How low can the lattice energy of rigid-ion NaVCl₆ be, over all crystal structures?

Ions are modelled as classical hard spheres with central point charges: Na⁺ of radius 1 Å, V⁵⁺ of radius 0.45 Å and Cl⁻ of radius 1.8 Å. Two ions that don't overlap have the energy Z_i Z_j/r, with r in Å, so the unit is e²/(4πε₀ Å), about 14.4 eV. The radii only define a model, which needn't reproduce a real compound. Bound E₀, the infimum of the Ewald energy per formula unit over all periodic arrangements with the composition NaVCl₆, at any density and with any cell.

Bounds are rounded outwards (lower ones down, upper ones up). Gaps come from the printed bounds.

Onsager spreads each charge over its ion's surface. By Newton's theorem no pair energy changes, and the total with the self-energies Z²/(2R) is a nonnegative field energy. So E₀ ≥ −(1/1 + 25/0.45 + 6/1.8)/2 ≈ −(1 + 55.5556 + 3.3333)/2 ≥ −30.0. Shells of like sign may overlap, since that only lowers their repulsion. So the cations' shells can grow by δ if the anions' shrink by δ. The best δ solves 1/(1 + δ)² + 25/(0.45 + δ)² = 6/(1.8 − δ)², and δ = 1.07 gives E₀ ≥ −(1/2.07 + 25/1.52 + 6/0.73)/2 ≈ −(0.4831 + 16.4474 + 8.2192)/2 ≥ −12.58.

The contact distances are Na–Na 2, Na–V 1.45, Na–Cl 2.8, V–V 0.9, V–Cl 2.25, Cl–Cl 3.6, and the radius ratios are 0.56 and 0.25. Each structure type (or its antitype) below has its free parameters tuned within a range and is shrunk until ions touch. Only the nearest shells are listed.
type | Cl around Na | Cl around V | touching, to 0.5% | volume (Å³) | E, at most
NaSbF₆ | 6 at 2.80, 24 at 5.92 | 6 at 2.55, 24 at 6.04 | Na–Cl, Cl–Cl | 306 | −8.35
The first is Fm-3m with a = 10.70, Na at (1/2, 1/2, 1/2), V at (0, 0, 0), Cl at (0.238, 0, 0).
The NaSbF₆ type lies 4.23 above the better smearing bound. No shells overlap in it, so all of that is field energy.

More generally, replace each pair energy by a smooth h_ij(r) that is no larger beyond contact. If the matrix of Fourier transforms ĥ_ij(k) is positive semidefinite, the sum of h over all pairs and self-pairs is a sum of squares over k, so E₀ ≥ −[h_NaNa(0) + h_VV(0) + 6h_ClCl(0)]/2. A semidefinite program takes h_ij as a Gaussian-smoothed pair energy plus a polynomial in r² times a Gaussian, and interval arithmetic verifies it. Its dual is the relaxed optimum, a set of neighbour shells (uncertified, and counted only above 0.02 neighbours) that no crystal need have. Gaps are relative to the best lattice energy found.
method | Cl touching Na | Cl touching V | h_NaNa(0), h_VV(0), h_ClCl(0) | lower bound | gap | seconds (per Gaussian width)
ionic radii | – | – | 1.000, 55.556, 0.556 | −30.0 | 259% | –
shifted radii | – | – | 0.483, 16.447, 1.370 | −12.58 | 51% | –
degree 3 | 0.38 | 6.99 | 0.370, 11.270, 1.286 | −9.68 | 16% | 0.3
degree 7 | 1.34 | 6.65 | 0.363, 11.236, 1.247 | −9.55 | 14% | 1.3
degree 15 | 1.33 | 6.55 | 0.360, 11.185, 1.249 | −9.52 | 14% | 3.8
degree 23 | 1.33 | 6.55 | 0.360, 11.180, 1.250 | −9.52 | 14% | 5.0
So −9.52 ≤ E₀ ≤ −8.35.

nearest shells | relaxed optimum | NaSbF₆ type
Na around Na | 0.6 at 7.69 | 12 at 7.56, 6 at 10.70
V around Na | 0.44 at 5.67, 1.97 at 7.13 | 6 at 5.35, 8 at 9.26
Cl around Na | 1.33 at 2.80, 5.38 at 5.94 | 6 at 2.80, 24 at 5.92
V around V | 1.99 at 5.16, 12.6 at 6.57 | 12 at 7.56, 6 at 10.70
Cl around V | 6.55 at 2.25, 31.5 at 5.42 | 6 at 2.55, 24 at 6.04
Cl around Cl | 10.8 at 3.60, 20.8 at 5.84 | 4 at 3.60, 4 at 3.96
Without the hard cores between like charges, the bound falls to −11.37, and the optimum has Cl–Cl pairs at 1.93.